Intermediate Hamiltonians for the isochrone potential

In the continuum in three dimensions, H = −½∇² + V(r) (ħ = 1, unit mass), with V(r) = −1/(1 + √(1 + r²)). Bound the lowest level E with ℓ = 0 and with ℓ = 1, by splitting off a solvable Coulomb Hamiltonian H₀ and projecting the rest on N functions. Errors, in brackets, are relative to the binding energy.

Bounds are rounded outwards (lower ones down, upper ones up), and the Sturmians' κ and Z in the safe direction. Errors come from the printed numbers.

Write H = H₀ + W with W > 0. By Cauchy–Schwarz, W ≥ Σ|i⟩(B⁻¹)ᵢⱼ⟨j| for any N functions, where Bᵢⱼ = ⟨i|1/W|j⟩. Bazley takes H₀'s lowest eigenstates, so the levels are bounded below by those of an N×N matrix, but capped at the first level of H₀ that is left out. Ritz's upper bound uses ⟨i|W|j⟩ in place of B⁻¹. Integrals and eigenvalues are enclosed in interval arithmetic, and errors are measured from the middle of a validated node count's interval. The tables give that matrix's lowest eigenvalue, the cap, and the resulting bounds.

For ℓ = 0, −0.16124874 < E < −0.16124873, and the next level is between −0.06543 and −0.06542. The base potential −1.05/r leaves W = 1.05/r − 1/(1 + √(1 + r²)). H₀'s levels begin −0.55125, −441/3200 and −49/800, and its first two reduced radial functions are r e^(−21r/20) and (1 − 21r/40)r e^(−21r/40). In the first, ⟨1/W⟩ ≈ 3.193224, whose inverse 0.313163 replaces ⟨W⟩ ≈ 0.728082. For N = 2, with normalized functions, B ≈ [[3.19322, −2.35236], [−2.35236, 29.6963]] and B⁻¹ ≈ [[0.332571, 0.0263442], [0.0263442, 0.0357611]].
N | matrix's lowest | cap | lower | Ritz | lower, next level
1 | −0.2381 | −441/3200 | −0.239 (48%) | 0.177 (210%) | −0.1379 (111%)
2 | −0.2244 | −49/800 | −0.225 (40%) | −0.144 (11%) | −0.0964 (47%)
3 | −0.2211 | −441/12800 | −0.222 (38%) | −0.145 (10%) | −0.0920 (41%)
4 | −0.2198 | −0.02205 | −0.220 (36%) | −0.145 (10%) | −0.0905 (38%)
6 | −0.2188 | −9/800 | −0.219 (36%) | −0.146 (9.5%) | −0.0895 (37%)

The deeper base −4/r, tuned for N = 6, has the levels −8, −2 and −8/9. In its lowest state, ⟨1/W⟩ ≈ 0.0994918, whose inverse 10.0511 replaces ⟨W⟩ ≈ 15.5196. For N = 2, with normalized functions, B ≈ [[0.09949184, −0.04002237], [−0.04002237, 0.4363378]] and B⁻¹ ≈ [[10.4361, 0.957238], [0.957238, 2.37960]].
N | matrix's lowest | cap | lower | Ritz | lower, next level
1 | 2.051 | −2 | −2.00 (1140%) | 7.52 (4760%) | −2.00 (2960%)
2 | 0.0030 | −8/9 | −0.889 (451%) | 0.130 (181%) | −0.889 (1260%)
3 | −0.15402 | −0.5 | −0.500 (210%) | −0.141 (13%) | −0.500 (664%)
4 | −0.16366 | −0.32 | −0.320 (98%) | −0.1594 (1.1%) | −0.320 (389%)
6 | −0.16377 | −8/49 | −0.1638 (1.6%) | −0.1597 (0.96%) | −0.1633 (150%)
The cap sets the lower bound on E at N = 1, 2, 3 and 4.

Bound Coulomb states are not complete, but the Sturmians Sₙ, which are r e^(−κr) times Laguerre polynomials orthonormal in the weight 1/r, are. With a base −Z/r, they make H₀ + ½κ² diagonal, with entries κ(n + 1) − Z for n = 0, 1, …. Projecting W on Sₙ/r then proves E ≥ −½κ² if that diagonal plus B⁻¹ is positive, and no omitted entry is negative. Any Z ≥ 1 keeps W positive, and Z is taken about as large as the omitted entries allow. The Ritz column uses its own κ, at which −½κ² is its result. For N = 1, κ = 0.56861 and Z = 1.13 give the entries −0.56139 and 0.00722, and B⁻¹ ≈ 0.561401 lifts the first to 0.000011. For N = 2, κ = 0.5678944 and Z = 1.7 give the entries −1.1321056, −0.5642112 and 0.0036832. Then B ≈ [[0.8609863672, −0.1329235345], [−0.1329235345, 0.9809013663]], and the sum [[0.0541710532, 0.160754273], [0.160754273, 0.477043366]] has determinant 5.3×10⁻⁹.
N | κ | Z | lower | Sturmian Ritz | time
1 | 0.56861 | 1.13 | −0.16166 (0.26%) | −0.138 (14%) | 0.1 s
2 | 0.5678944 | 1.7 | −0.1612521 (0.0021%) | −0.161158 (0.056%) | 0.3 s
3 | 0.5678907 | 2.2 | −0.1612500 (0.00078%) | −0.1612461 (0.0016%) | 0.5 s
From below, one Sturmian beats the best result with six bound states.

For ℓ = 1, −0.080225626 < E < −0.080225625, and the next level is between −0.04090 and −0.04089. With the base −1.05/r, H₀'s levels begin −441/3200, −49/800 and −441/12800, and its first two reduced radial functions are r²e^(−21r/40) and (1 − 7r/40)r²e^(−7r/20). In the first, ⟨1/W⟩ ≈ 22.1836, whose inverse 0.0450783 replaces ⟨W⟩ ≈ 0.0844201. For N = 2, with normalized functions, B ≈ [[22.18363, −14.67659], [−14.67659, 96.88592]] and B⁻¹ ≈ [[0.0500993, 0.00758920], [0.00758920, 0.0114711]].
N | matrix's lowest | cap | lower | Ritz | lower, next level
1 | −0.09273 | −49/800 | −0.0928 (16%) | −0.0533 (34%) | −0.0613 (50%)
2 | −0.08918 | −441/12800 | −0.0892 (11%) | −0.0758 (5.5%) | −0.0484 (18%)
3 | −0.08816 | −0.02205 | −0.0882 (9.9%) | −0.0768 (4.3%) | −0.0468 (14%)
4 | −0.087704 | −49/3200 | −0.0878 (9.4%) | −0.0772 (3.8%) | −0.0462 (13%)
6 | −0.08731 | −441/51200 | −0.0874 (8.9%) | −0.0775 (3.4%) | −0.0458 (12%)

The deeper base −3.2/r, tuned for N = 6, has the levels −1.28, −128/225 and −0.32. In its lowest state, ⟨1/W⟩ ≈ 0.595491, whose inverse 1.67929 replaces ⟨W⟩ ≈ 2.20144. For N = 2, with normalized functions, B ≈ [[0.5954908, −0.2361788], [−0.2361788, 1.618828]] and B⁻¹ ≈ [[1.782425, 0.2600467], [0.2600467, 0.6556704]].
N | matrix's lowest | cap | lower | Ritz | lower, next level
1 | 0.3993 | −128/225 | −0.569 (609%) | 0.93 (1260%) | −0.569 (1290%)
2 | −0.03828 | −0.32 | −0.320 (299%) | −0.0145 (82%) | −0.320 (682%)
3 | −0.07784 | −0.2048 | −0.205 (156%) | −0.0761 (5.1%) | −0.205 (401%)
4 | −0.08022457 | −32/225 | −0.1423 (77%) | −0.080147 (0.098%) | −0.143 (250%)
6 | −0.0802476 | −0.08 | −0.080248 (0.028%) | −0.080203 (0.028%) | −0.0800 (96%)
The cap sets the lower bound on E at N = 1, 2, 3 and 4.

With Sturmians, the entries are κ(n + 2) − Z. For N = 1, κ = 0.40092 and Z = 1.2 give the entries −0.39816 and 0.00276, and B⁻¹ ≈ 0.398173 lifts the first to 0.000013. For N = 2, κ = 0.400587 and Z = 1.6 give the entries −0.798826, −0.398239 and 0.002348. Then B ≈ [[1.2382633, −0.12884687], [−0.12884687, 1.2878963]], and the sum [[0.0172521, 0.0816441], [0.0816441, 0.386389]] has determinant 2.6×10⁻⁷.
N | κ | Z | lower | Sturmian Ritz | time
1 | 0.40092 | 1.2 | −0.08037 (0.18%) | −0.0769 (4.1%) | 0.1 s
2 | 0.400587 | 1.6 | −0.0802350 (0.012%) | −0.08010 (0.16%) | 0.4 s
3 | 0.4005669 | 2 | −0.0802270 (0.0017%) | −0.080209 (0.021%) | 0.6 s
4 | 0.40056423 | 2.4 | −0.08022586 (0.00029%) | −0.0802225 (0.0039%) | 0.7 s
From below, two Sturmians beat the best result with six bound states.